Ising model on the compressed body-centred tetragonal lattice, with J₁, J₂, J₃, J₅ and h

The infinite compressed body-centred tetragonal lattice consists of the integer points (x, y, z) with all three coordinates even or all odd, with metric R² = 2x² + 2y² + z². Each site has a spin σ = ±1, and H = Σ J σᵢσⱼ − Σ h σᵢ, counting each pair once, with couplings labelled by symmetry class.

class | R² | example | pairs per site
1 | 4 | (0,0,0) to (0,0,2) | 1
2 | 5 | (0,0,0) to (1,1,1) | 4
3 | 8 | (0,0,0) to (2,0,0) | 2
5 | 13 | (0,0,0) to (1,1,3) | 4

Bound the ground-state energy per site, E₀, for (J₁, J₂, J₃, J₅, h) = (8, −1, −3, 1, 1), (−5, 3, 2, −1, 18), (3, 1, 1, 1, 12), (3, −1, −1, 1, 6), (3, −1, 1, 1, 11) and (10, 2, −4, 2, 1).

With spatial averages M = ⟨σ⟩ and C = ⟨σᵢσⱼ⟩, the energy per site is E = J₁C₁ + 4J₂C₂ + 2J₃C₃ + 4J₅C₅ − hM. An inequality that holds in every state of a small cluster can be averaged over all the cluster's symmetry images. That makes it a linear constraint on these moments in any configuration, periodic or not. Below, a, b, c, … are the values on a cluster's sites, in order, and brackets give the classes of their pairs. Each step adds a constraint that the last optimum violates, and minimizes E again. The steps were picked from a wider search, with the final certificate known.

For (8, −1, −3, 1, 1), E = −M + 8C₁ − 4C₂ − 6C₃ + 4C₅. Term by term, E ≥ −23 at the moments (M, C₁, C₂, C₃, C₅) = (1, −1, 1, 1, −1).
On the pair a (0,0,0), b (1,1,3) [in class 5], L₁ = ⟨(1−a)(1−b)⟩ = 1 − 2M + C₅ ≥ 0. It was −2 at the last optimum; now linear programming gives E ≥ −22 at (0, −1, 1, 1, −1).
On the triangle a (0,0,0), b (1,1,1), c (0,0,2) [ac in class 1; ab, bc in 2], ⟨(a−b+c)²⟩ = 3 + 2C₁ − 4C₂ ≥ 1, as the sum is odd, so L₂ = 1 + C₁ − 2C₂ ≥ 0. It was −2; now E ≥ −18 at (0, −1, 0, 1, −1).
On (0,0,−2), (0,0,0), (1,1,1) [ab in 1; bc in 2; ac in 5], (a+b+c)² ≥ 1 gives L₃ = 1 + C₁ + C₂ + C₅ ≥ 0. It was −1; now E ≥ −29/2 at (1/2, −1, 0, 1, 0).
On (0,0,0), (0,0,2) [in class 1], L₄ = ⟨(1−a)(1−b)⟩ = 1 − 2M + C₁ ≥ 0. It was −1; now E ≥ −71/5 at (1/5, −3/5, 1/5, 1, −3/5).
The certificate is E + 71/5 = (1/5)L₁ + (39/10)L₂ + (19/5)L₃ + (3/10)L₄ + 6(1 − C₃), in which no term is negative. From above, a search of periodic cells suggests σ = −1 only where z ≡ 0, 1 mod 5 (5-site cell). Per cell 4 of 5, 8 of 20, 0 of 10 and 16 of 20 pairs are antiparallel, which matches the optimum, so E₀ = −71/5.
Relative to the ordering energy (a uniformly random configuration’s energy minus this one’s), 71/5, the gap went 62%, 55%, 27%, 2.1%, 0, and dropping one constraint reopens it to 0.94% (L₁), 55% (L₂), 27% (L₃) or 2.1% (L₄). For general couplings the multipliers are (12J₅ + h − 2J₁ − 4J₂)/5 on L₁, (2J₁ − 16J₂ + 8J₅ − h)/10 on L₂, (2J₁ + 4J₂ + 8J₅ − h)/5 on L₃, (4J₁ + 8J₂ − 24J₅ + 3h)/10 on L₄ and −2J₃ on (1 − C₃). Varying h alone, the proof holds for 0 ≤ h ≤ 20. Above 20 the structure is beaten by σ = +1 everywhere, with moments (1, 1, 1, 1, 1).

For (−5, 3, 2, −1, 18), E = −18M − 5C₁ + 12C₂ + 4C₃ − 4C₅. With L₁ to L₄, E ≥ −43 at (1, 1, −1, −1, 1).
On (0,0,0), (1,1,1) [in class 2], L₅ = ⟨(1−a)(1−b)⟩ = 1 − 2M + C₂ ≥ 0. It was −2; now E ≥ −25 at (0, 1, −1, −1, 1).
On the sites of L₃, (b+c−a)² ≥ 1 gives L₆ = 1 − C₁ + C₂ − C₅ ≥ 0. It was −2; now E ≥ −19 at (1, 1, 1, −1, 1).
On (0,0,0), (2,0,0) [in class 3], L₇ = ⟨(1−a)(1−b)⟩ = 1 − 2M + C₃ ≥ 0. It was −2; now E ≥ −17 at (0, 1, −1, −1, −1).
On (0,0,0), (2,0,0), (1,1,1) [ac, bc in 2; ab in 3], (a+b+c)² ≥ 1 gives L₈ = 1 + 2C₂ + C₃ ≥ 0. It was −2; now E ≥ −15 at (1/3, 1, −1/3, −1/3, −1/3).
On the tetrahedron a (0,0,0), b (2,0,0), c (1,−1,1), d (1,1,1) [ac, ad, bc, bd in 2; ab, cd in 3], ⟨(a+b+c+d−1)²⟩ = 5 − 8M + 8C₂ + 4C₃ ≥ 1, so L₉ = 1 − 2M + 2C₂ + C₃ ≥ 0. It was −2/3; now E ≥ −14 at (1/2, 1, 0, 0, 0).
The certificate is E + 14 = 5L₅ + 4L₆ + (5/2)L₇ + (3/2)L₉ + (1 − C₁). Take σ = −1 only at (0,0,0), with periods (0,0,2), (2,2,0), (2,−2,0) (4-site cell). Per cell 0 of 4, 8 of 16, 4 of 8 and 8 of 16 pairs are antiparallel, which matches the optimum, so E₀ = −14.
Relative to the ordering energy, 14, the gap went 207%, 79%, 36%, 21%, 7.1%, 0, and dropping one constraint reopens it to 14% (L₅), 29% (L₆), 36% (L₇) or 7.1% (L₉). As M = 1/2 − (1/2)L₅ − (1/4)L₇ + (1/4)L₉, any configuration within ε of E₀ has 1/2 − (1/10)ε ≤ M ≤ 1/2 + (1/6)ε.

For (3, 1, 1, 1, 12), E = −12M + 3C₁ + 4C₂ + 2C₃ + 4C₅. With L₁ to L₉, E ≥ −15/2 at (1/4, −1/2, 0, −1/2, −1/2).
On (0,0,0), (2,0,0), (1,1,3) [ab in 3; ac, bc in 5], (a+b+c)² ≥ 1 gives L₁₀ = 1 + C₃ + 2C₅ ≥ 0. It was −1/2; now E ≥ −51/7 at (2/7, −3/7, −1/7, −1/7, −3/7).
On the parallelogram a (1,1,−1), b (0,0,0), c (1,1,1), d (0,0,2) [ac, bd in 1; ab, bc, cd in 2; ad in 5], ⟨(a+b+c+d−1)²⟩ = 5 − 8M + 4C₁ + 6C₂ + 2C₅ ≥ 1, so L₁₁ = 2 − 4M + 2C₁ + 3C₂ + C₅ ≥ 0. It was −6/7; now E ≥ −59/9 at (1/3, −1/3, 1/9, −1/3, −1/3).
On the tetrahedron a (0,0,0), b (2,0,0), c (1,−1,3), d (1,1,3) [ab, cd in 3; ac, ad, bc, bd in 5], ⟨(a+b+c+d−1)²⟩ = 5 − 8M + 4C₃ + 8C₅ ≥ 1, so L₁₂ = 1 − 2M + C₃ + 2C₅ ≥ 0. It was −2/3; now E ≥ −6 at (1/2, 0, 0, 0, 0).
The certificate is E + 6 = L₁ + (3/2)L₄ + (7/8)L₉ + (3/4)L₁₁ + (9/8)L₁₂. Take σ = −1 only where x + y + z ≡ 0 mod 4 (4-site cell). Per cell 2 of 4, 8 of 16, 4 of 8 and 8 of 16 pairs are antiparallel, which matches the optimum, so E₀ = −6.
Relative to the ordering energy, 6, the gap went 25%, 21%, 9.3%, 0, and dropping one constraint reopens it to 2.4% (L₄), 17% (L₁₁) or 9.3% (L₁₂). Dropping just L₁ or L₉ costs nothing. The simpler choice of σ = −1 only where x − z ≡ 0 mod 3 (3-site cell) has moments (1/3, −1/3, 1/3, 1/3, −1/3), so the certificate's nonzero terms are L₉ = 4/3 and L₁₁ = 2/3, and it lies (7/8)·(4/3) + (3/4)·(2/3) = 5/3 above the lower bound.

For (3, −1, −1, 1, 6), E = −6M + 3C₁ − 4C₂ − 2C₃ + 4C₅. With L₁ to L₁₂, E ≥ −25/3 at (0, −1/3, 1/3, 1, −1).
The certificate is E + 25/3 = 3L₁ + (7/3)L₂ + (2/3)L₃ + 2(1 − C₃) + (1/3)(1 + C₅). Take σ = −1 only where z ≡ 0, 1, 2 mod 6 (6-site cell). Per cell 4 of 6, 8 of 24, 0 of 12 and 24 of 24 pairs are antiparallel, which matches the optimum, so E₀ = −25/3.
Relative to the ordering energy, 25/3, dropping one constraint reopens the gap to 8.0% (L₁), 56% (L₂) or 4.6% (L₃). For general couplings the multipliers are h/2 on L₁, (J₁ − 4J₂)/3 on L₂, (2J₁ + 4J₂)/3 on L₃, −2J₃ on (1 − C₃) and (24J₅ − 4J₁ − 8J₂ − 3h)/6 on (1 + C₅). Varying h alone, the proof holds for 0 ≤ h ≤ 20/3. Above 20/3 the structure is beaten by σ = −1 only where z ≡ 0, 1 mod 5 (5-site cell), with moments (1/5, −3/5, 1/5, 1, −3/5).

For (3, −1, 1, 1, 11), E = −11M + 3C₁ − 4C₂ + 2C₃ + 4C₅. With L₁ to L₁₂, E ≥ −15/2 at (1/2, 0, 1/2, 0, 0).
On a (0,0,0), b (2,0,0), c (1,−1,1), d (1,1,1), e (0,0,2), f (1,1,3) [ae, df in 1; ac, ad, bc, bd, ce, de, ef in 2; ab, cd in 3; be, cf in a further class 4, with R² = 12; af, bf in 5], ⟨(a+b−c−d+e+f−1)²⟩ = 7 − 4M − 10C₂ + 4C₃ + 4C₅ ≥ 1, so L₁₃ = 3 − 2M − 5C₂ + 2C₃ + 2C₅ ≥ 0. It was −1/2; now E ≥ −50/7 at (3/7, −1/7, 3/7, 1/7, −1/7).
On a (1,−1,−1), b (1,1,−1), c (0,0,0), d (2,0,0), e (1,−1,1), f (1,1,1), g (0,0,2), k (2,0,2), add these lines, whose means follow the arrows:
  −2(a + b + g + k) → −8M
  ae + bf + cg + dk → 4C₁
  −(ac + ad + bc + bd + ce + cf + de + df + eg + ek + fg + fk) → −12C₂
  ab + cd + ef + gk → 4C₃
  ag + ak + bg + bk → 4C₅
Over 2⁸ states the least sum is −8, so L₁₄ = 2 − 2M + C₁ − 3C₂ + C₃ + C₅ ≥ 0. It was −2/7; now E ≥ −41/6 at (1/2, 0, 1/3, 0, 0).
The certificate is E + 41/6 = (11/6)L₁ + (5/3)L₄ + (1/4)L₇ + (5/12)L₁₂ + (4/3)L₁₄. Take σ = −1 only where 3x + 3y + z ≡ 0, 1, 5 mod 12 (12-site cell). Per cell 6 of 12, 16 of 48, 12 of 24 and 24 of 48 pairs are antiparallel, which matches the optimum, so E₀ = −41/6.
Relative to the ordering energy, 41/6, the gap went 9.8%, 4.5%, 0, and dropping one constraint reopens it to 20% (L₁), 12% (L₄), 2.4% (L₇), 4.1% (L₁₂) or 4.5% (L₁₄). For general couplings the multipliers are (3h − 6J₁ − 8J₂ − 12J₃)/6 on L₁, (3J₁ + 4J₂)/3 on L₄, (4J₃ + h − 2J₁ − 8J₅)/4 on L₇, (6J₁ + 16J₂ + 12J₃ + 24J₅ − 3h)/12 on L₁₂ and −4J₂/3 on L₁₄. Varying h alone, the proof holds for 10 ≤ h ≤ 38/3. Below 10 the structure is beaten by σ = −1 only where x − z ≡ 0 mod 3 (3-site cell), with moments (1/3, −1/3, 1/3, 1/3, −1/3). Above 38/3 it is beaten by σ = +1 everywhere, with moments (1, 1, 1, 1, 1).

For (10, 2, −4, 2, 1), E = −M + 10C₁ + 8C₂ − 8C₃ + 8C₅. With L₁ to L₁₄, E ≥ −18 at (0, −1, 0, 1, 0).
The certificate is E + 18 = (1/4)L₂ + (31/4)L₃ + (1/4)L₁₁ + (3/2)(1 + C₁) + 8(1 − C₃). Take σ = −1 only where z ≡ 0, 1 mod 4 (4-site cell). Per cell 4 of 4, 8 of 16, 0 of 8 and 8 of 16 pairs are antiparallel, which matches the optimum, so E₀ = −18.
Relative to the ordering energy, 18, dropping one constraint reopens the gap to 83% (L₃). Dropping just L₂ or L₁₁ costs nothing. As C₅ = (1/2)L₂ + L₃ − (3/2)(1 + C₁), any configuration within ε of E₀ has −ε ≤ C₅ ≤ 2ε.

The searches whose results were kept took 1 s.